The order of the low levels of CHeH⁷⁺ (line with spacings R and 3R/2, R = 0.8 bohr)

Two electrons move in the continuum around fixed nuclei: H, He and C lie on a line in that order, with spacings R and 3R/2, where R = 0.8. In atomic units Ĥ = h₁ + h₂ + 1/r₁₂, with h = −∇²/2 − 1/r_H − 2/r_He − 6/r_C. Energies omit the nuclear repulsion, 2/0.8 + 12/1.2 + 6/2 = 15.5. The point group is C∞v, of whose rotations about the z axis only multiples of 45° are used to sort the states. Levels are numbered 1¹Σ⁺, 2¹Σ⁺, … in each sector. How much of their order can be proved?

Bounds are rounded outwards (lower ones down, upper ones up). Gaps come from the printed numbers.

The states of h below −1.82 are counted by the eigenvalues above 1 of its Birman–Schwinger kernel. Expanding that in 1950 Sturmians, with a bound on the rest, shows that eigenvalue number 32 is at most 0.98, so there are only 31: 11×σ + 6×π + 3×δ + φ. Gaussian orbitals |i⟩ approximate those, and 4×σ + 2×π more allow for correlation. Bounds on their residuals prove h ≥ Σ eᵢ|i⟩⟨i| − 1.82(1 − P), where P projects on all 39. These are the main ones used below, with their radius about the centre of charge, their mean inverse distance from each kind of centre (which shows where they sit) and their e:

orbital | √⟨r²⟩ | ⟨1/r_H⟩ | ⟨1/r_He⟩ | ⟨1/r_C⟩ | e
1σ | 0.563 | 0.50 | 0.84 | 6.00 | −20.185
2σ | 0.807 | 0.95 | 2.10 | 1.19 | −8.331
1π | 0.950 | 0.52 | 0.82 | 1.52 | −6.549
3σ | 1.25 | 0.41 | 0.60 | 1.56 | −6.069
4σ | 1.1 | 1.22 | 1.48 | 1.19 | −5.676
2π | 1.4 | 0.73 | 0.96 | 0.82 | −4.239
5σ | 1.7 | 0.81 | 1.02 | 0.68 | −4.023
1δ | 1.6 | 0.48 | 0.64 | 0.76 | −3.605
3π | 2.0 | 0.39 | 0.52 | 0.74 | −3.311
6σ | 1.9 | 1.02 | 0.82 | 0.76 | −3.189

Without repulsion a configuration has its bare energy, the sum of its e. A state with an electron outside P is only known to lie above −20.185 − 1.82 = −22.005, a ceiling on every bound from these orbitals. Bazley's projection restores part of the repulsion: by Cauchy–Schwarz, 1/r₁₂ is at least the operator that is (Q r₁₂ Q)⁻¹ on a set Q of configurations and 0 elsewhere, so that replacement lowers every level. Here Q holds all 1521 products, and the true Ĥ in the same space gives upper bounds (47 s). Each gap is relative to the level's distance below the one-electron ion at −20.172.

level | leading configuration (uncertified) | its bare energy | lower | upper | gap
1¹Σ⁺ | (1σ)² 99% | −20.185 − 20.185 = −40.370 | −37.127 | −36.736 | 2.4%
1³Σ⁺ | 1σ 2σ 98% | −20.185 − 8.331 = −28.516 | −27.511 | −27.486 | 0.34%
2¹Σ⁺ | 1σ 2σ 97% | −20.185 − 8.331 = −28.516 | −27.444 | −27.400 | 0.61%
1³Π | 1σ 1π 97% | −20.185 − 6.549 = −26.734 | −25.459 | −25.413 | 0.88%
1¹Π | 1σ 1π 95% | −20.185 − 6.549 = −26.734 | −25.358 | −25.273 | 1.7%
2³Σ⁺ | 1σ 3σ 87% | −20.185 − 6.069 = −26.254 | −25.091 | −25.054 | 0.76%
3¹Σ⁺ | 1σ 3σ 88% | −20.185 − 6.069 = −26.254 | −24.943 | −24.843 | 2.1%
3³Σ⁺ | 1σ 4σ 84% | −20.185 − 5.676 = −25.861 | −24.872 | −24.832 | 0.86%
4¹Σ⁺ | 1σ 4σ 84% | −20.185 − 5.676 = −25.861 | −24.775 | −24.701 | 1.6%
2³Π | 1σ 2π 96% | −20.185 − 4.239 = −24.424 | −23.672 | −23.633 | 1.1%
2¹Π | 1σ 2π 94% | −20.185 − 4.239 = −24.424 | −23.649 | −23.596 | 1.5%
4³Σ⁺ | 1σ 5σ 97% | −20.185 − 4.023 = −24.208 | −23.569 | −23.539 | 0.89%
5¹Σ⁺ | 1σ 5σ 96% | −20.185 − 4.023 = −24.208 | −23.561 | −23.526 | 1.0%
1³Δ | 1σ 1δ 97% | −20.185 − 3.605 = −23.790 | −23.107 | −23.049 | 2.0%
1¹Δ | 1σ 1δ 97% | −20.185 − 3.605 = −23.790 | −23.107 | −23.046 | 2.1%
3³Π | 1σ 3π 95% | −20.185 − 3.311 = −23.496 | −22.843 | −22.809 | 1.3%
3¹Π | 1σ 3π 92% | −20.185 − 3.311 = −23.496 | −22.823 | −22.776 | 1.8%
5³Σ⁺ | 1σ 6σ 88% | −20.185 − 3.189 = −23.374 | −22.756 | −22.706 | 2.0%

The same calculation puts every other level at −22.701 or above, so exactly 5·1 + 4·2 + 5·3 + 4·6 = 52 states lie lower, counting each level's spin and spatial degeneracy. The proved order is 1¹Σ⁺ < 1³Σ⁺ < 2¹Σ⁺ < 1³Π < 1¹Π < 2³Σ⁺ < {3¹Σ⁺, 3³Σ⁺} < 4¹Σ⁺ < {2³Π, 2¹Π} < {4³Σ⁺, 5¹Σ⁺} < {1³Δ, 1¹Δ} < {3³Π, 3¹Π} < 5³Σ⁺, with overlapping enclosures in braces.

Separate Temple–Lehmann bounds with correlated Gaussians narrow 1¹Σ⁺ to [−36.7534190, −36.7534033], 1³Σ⁺ to [−27.487889, −27.487506], 2¹Σ⁺ to [−27.4069, −27.4031], 1³Π to [−25.419453, −25.418510], 3¹Σ⁺ to [−24.8670, −24.8621] and 4¹Σ⁺ to [−24.728, −24.712].

Where one configuration makes up at least half of both a triplet and a singlet of the same symmetry, the best of these enclosures test Hund's rule. The means are those of the pure configuration in each spin:

configuration | levels | ⟨r₁₂⟩ | ⟨1/r₁₂⟩ | singlet − triplet | lower level
1σ 2σ | 1³Σ⁺, 2¹Σ⁺ | 1.10, 1.08 | 1.06, 1.19 | [0.080606, 0.084789] | triplet
1σ 1π | 1³Π, 1¹Π | 0.880, 0.834 | 1.37, 1.58 | [0.060510, 0.146453] | triplet
1σ 3σ | 2³Σ⁺, 3¹Σ⁺ | 0.950, 0.922 | 1.26, 1.51 | [0.1870, 0.2289] | triplet
1σ 4σ | 3³Σ⁺, 4¹Σ⁺ | 1.31, 1.29 | 1.02, 1.18 | [0.104, 0.160] | triplet
1σ 2π | 2³Π, 2¹Π | 1.52, 1.52 | 0.795, 0.833 | [−0.016, 0.076] | undecided
1σ 5σ | 4³Σ⁺, 5¹Σ⁺ | 1.81, 1.81 | 0.668, 0.680 | [−0.022, 0.043] | undecided
1σ 1δ | 1³Δ, 1¹Δ | 1.53, 1.53 | 0.760, 0.764 | [−0.058, 0.061] | undecided
1σ 3π | 3³Π, 3¹Π | 1.79, 1.79 | 0.704, 0.748 | [−0.014, 0.067] | undecided